Weighted clusters for the spin-1/2 Heisenberg model in a field on a bond-depleted kagome lattice, J = (1, 0.3, 0.6), h = 0.3

Spins 1/2 sit on an infinite kagome lattice with 1/6 of its bonds removed. Its 2D cell has nine sites (A1 to A3, B1 to B6), and B4(0,−1) is B4 shifted by (0,−1) cells. Each cell's 15 bonds form three symmetry classes:
class 1, J₁ = 1: A1–B1, A1–B3, A2–B2, A2–B4(0,−1), A3–B5(−1,1), A3–B6 (making three-site paths)
class 2, J₂ = 0.3: A1–A2(1,0), A1–A3(1,0), A2–A3 (making triangles)
class 3, J₃ = 0.6: B1–B2, B1–B5, B2–B5, B3–B4, B3–B6, B4–B6 (making triangles)
H = Σ J Sᵢ·Sⱼ − h Σ Sᶻᵢ counts each bond once, with h = 0.3 and ħ = 1. Bound the ground-state energy per site, e.

Bounds are rounded outwards (lower ones down, upper ones up), and the levels in the term-by-term sum down. Unless stated otherwise, gaps and percentages come from the printed numbers.

Let c₁, c₂, c₃ be the means of ⟨S·S⟩ over each class and m(A), m(B) those of ⟨Sᶻ⟩ over each letter's sites. Then e = (2/3)c₁ + 0.1 c₂ + 0.4 c₃ − 0.1 m(A) − 0.2 m(B). Let each bond take the field (3/26)|J| from an A site and (3/22)|J| from a B site. One bond splits by its total Sᶻ, with levels −0.25 ± √(0.5² + (3/286)²), 71/572, 215/572 in class 1; −0.225, 0.075, 21/520, 57/520 in class 2; −0.45, 0.15, 3/44, 51/220 in class 3. Term by term, e ≥ −(2/3) × 0.7502 − (1/3) × 0.225 − (2/3) × 0.45 > −0.8752.

Any state bounds e from above. These repeat a unit along the given cell vectors, perhaps with commuting or disjoint gates on top, so that interval arithmetic can evaluate them on the infinite lattice.
optimized unit | repeated by | e ≤
nine unentangled spins | (1,0) (0,1) | −0.2404
nine spins with 15 commuting gates exp(−iθSᶻSᶻ), one a bond, in local axes | (1,0) (0,1) | −0.3724
one 15-site and one 12-site cluster | (1,1) (1,−2) | −0.3902
one 15-site and one 12-site cluster joined by six 3-site gates | (1,0) (1,−3) | −0.3964

For Anderson's cluster bound, spread one cell's total couplings, 6 for c₁, 0.9 for c₂, 3.6 for c₃, −0.9 for m(A) and −1.8 for m(B), over the matching terms in a cluster, to make an operator W. Averaged over its symmetry copies, ⟨W⟩ = 9e in the ground state, so e ≥ λ/9 for its lowest eigenvalue λ. The weights can be tuned, and other terms added with weights that cancel over equivalent places, since neither changes that average. These are six of 50 clusters tried with tuned weights, each the best trade-off of bound and simplicity in its size range, except V, picked as a weaker contrast:
I, B1 with its three neighbours and two further sites: B1, B2, B5, A1, B3, A2(1,0)
II, B1 with its three neighbours and four further sites: B1, B2, B5, A1, A2(1,0), A3(1,0), B3, A3(1,−1)
III, B1 with its three neighbours and six further sites: B1, B2, B5, A1, A2(1,0), A3(1,0), B3, A2, A3(1,−1), B6(1,−1)
IV, B1 with its three neighbours and eight further sites: B1, B2, B5, A1, A2(1,0), A3(1,0), B3, A2, A3(1,−1), B6, B4, B6(1,−1)
V, a class-3 triangle with its three neighbours and six further sites: B1, B2, B5, A1, A2, A3(1,−1), A3, A1(0,−1), A2(1,0), A1(−1,0), A3(1,0), A2(1,−1)
VI, a 7-site ring with its seven neighbours: A1, B1, B2, A2, A3, B6, B3, A1(−1,0), B4, B5, A2(1,0), A3(1,0), B4(0,−1), B5(−1,1)

The table has certified lower bounds on e, with the number of free weights in brackets. The gap is from a row's best bound to the best trial state's energy, relative to that energy's magnitude, 0.3964.
cluster | sites | bonds by class | equal weights | tuned weights | added pair terms | added three-site terms | gap | seconds
I | 6 | 2+1+3 | −0.4964 | −0.4459 (7) | −0.4451 (13) | −0.4445 (16) | 12% | 0.3
II | 8 | 3+3+3 | −0.4956 | −0.4329 (12) | −0.4308 (34) | −0.4273 (72) | 7.8% | 2
III | 10 | 5+3+3 | −0.4649 | −0.4242 (16) | −0.4208 (66) | not run | 6.2% | 3
IV | 12 | 5+3+6 | −0.4772 | −0.4223 (21) | −0.4181 (99) | not run | 5.5% | 28
V | 12 | 3+9+3 | −0.5553 | −0.5254 (4) | −0.5192 (16) | −0.5192 (52) | 31% | 5
VI | 14 | 6+6+6 | −0.4594 | −0.4191 (13) | −0.4147 (53) | not run | 4.6% | 35
On VI, tuned weights close 64% of the gap from −0.4594 and added pair terms 7.0%. The 10 sites of III beat the 12 of V by 0.0984.

Number the sites of VI from 1 to 14. Each row's terms share its weight evenly.
for | terms | equal weight | mean in a ground state of that W | tuned weight
c₁ | 1–2, 1–7 | 2 | −0.481 | 3.319
c₁ | 3–4, 5–6 | 2 | −0.404 | 1.652
c₁ | 4–13, 5–14 | 2 | −0.569 | 1.029
c₂ | 1–11, 1–12 | 0.3 | −0.137 | 0.249
c₂ | 4–5 | 0.15 | −0.0001 | 0.421
c₂ | 4–8, 5–8 | 0.3 | −0.107 | 0.203
c₂ | 11–12 | 0.15 | 0.250 | 0.027
c₃ | 2–3, 6–7 | 1.2 | 0.113 | 1.699
c₃ | 2–10, 7–9 | 1.2 | −0.299 | 1.106
c₃ | 3–10, 6–9 | 1.2 | −0.494 | 0.795
m(A) | 1 | −0.15 | −0.187 | −0.519
m(A) | 4, 5 | −0.3 | −0.134 | −0.368
m(A) | 8 | −0.15 | 0.492 | −0.003
m(A) | 11, 12 | −0.3 | 0.496 | −0.01
m(B) | 2, 7 | −0.45 | 0.265 | −0.952
m(B) | 3, 6 | −0.45 | 0.196 | −0.665
m(B) | 9, 10 | −0.45 | −0.194 | −0.202
m(B) | 13, 14 | −0.45 | 0.218 | 0.019
Equal weights let c₃ be −0.494 on 3–10 but 0.113 on the equivalent 2–3. Tuning gives these two terms the weights 0.40 and 0.85, and both means become −0.182 in a mixture of the tuned W's lowest states. For total Sᶻ = −1, 0, 1, 2, 3, W's lowest levels are −3.7550, −3.7711, −3.7714, −3.7708, −3.7333, and no other sector goes below the least of them. With these rounded weights, interval Cholesky factorization proves W ≥ −3.7715, so e ≥ −0.4191.

That optimum still tells apart operators that the lattice makes equivalent. Added terms equalize the sets (a), (b) and (c) in turn, each the best of up to four tried, using five of the 40 further free weights.
set | added terms | mean just before its turn | weight
(a) | SˣSˣ + SʸSʸ on 1–11, 1–12 | −0.037 | 0.116
(a) | SˣSˣ + SʸSʸ on 4–5 | −0.062 | −0.139
(a) | SˣSˣ + SʸSʸ on 4–8, 5–8 | −0.049 | 0.029
(a) | SˣSˣ + SʸSʸ on 11–12 | −0.141 | −0.006
(b) | SˣSˣ + SʸSʸ on 2–6, 3–7 | −0.054 | 0.213
(b) | SˣSˣ + SʸSʸ on 9–14, 10–13 | −0.123 | −0.213
(c) | Sᶻ₂Sᶻ₆, Sᶻ₃Sᶻ₇ | −0.018 | 0.291
(c) | Sᶻ₉Sᶻ₁₄, Sᶻ₁₀Sᶻ₁₃ | −0.067 | −0.291
The 18 earlier weights are now 2.603, 2.09, 1.307, 0.075, 0.61, 0.199, 0.016, 1.568, 1.005, 1.027, −0.416, −0.478, 0.002, −0.008, −0.851, −0.755, −0.175, −0.019. With this rounding, W ≥ −3.7557, so e ≥ −0.4173, a gain of 0.0018. With unrounded weights, the three steps bring 21%, 32% and 47% of the gain. The table's −0.4147 comes from a separate certificate, with all 53 free weights tuned to seven decimals.

The best lower bound is the table's entry for VI with added pair terms, whose certificate isn't printed. So −0.4147 ≤ e ≤ −0.3964, which is 0.1560 to 0.1743 below the unentangled state's −0.2404. Diagonalizing 9 sites with periods (1,0) (0,1) gives an uncertified −0.4167, which the lower bound rules out for the infinite lattice.
uncertified mean | optimum of cluster VI | best trial state | difference × coefficient in e
c₁ | −0.4749 | −0.4709 | 0.0027
c₂ | −0.0690 | −0.0418 | 0.0027
c₃ | −0.1840 | −0.1541 | 0.0120
m(A) | −0.0072 | −0.0172 | 0.0010
m(B) | 0.0909 | 0.0920 | −0.0002
The last column adds up to 0.0182, which differs from cluster VI's gap of 0.0183 owing to rounding.

Retuning cluster IV, without added terms, at other values of h gives these bounds, beside some of its uncertified means:
h | e ≥ | m(A) | m(B)
0.1 | −0.4133 | −0.01 | 0.05
0.5 | −0.4365 | −0.001 | 0.13
0.7 | −0.4559 | 0.01 | 0.16
1.1 | −0.5104 | 0.02 | 0.23
Used as a trial state at another h, the original ground state has energy e + (−(1/3)m(A) − (2/3)m(B))(h − 0.3), which can't be below that row's bound. Since e ≤ −0.3964, h = 1.1 gives (1/3)m(A) + (2/3)m(B) ≤ (−0.5104 + 0.3964)/(−0.8) ≤ 0.143 and h = 0.1 gives (1/3)m(A) + (2/3)m(B) ≥ (−0.4133 + 0.3964)/0.2 ≥ −0.085.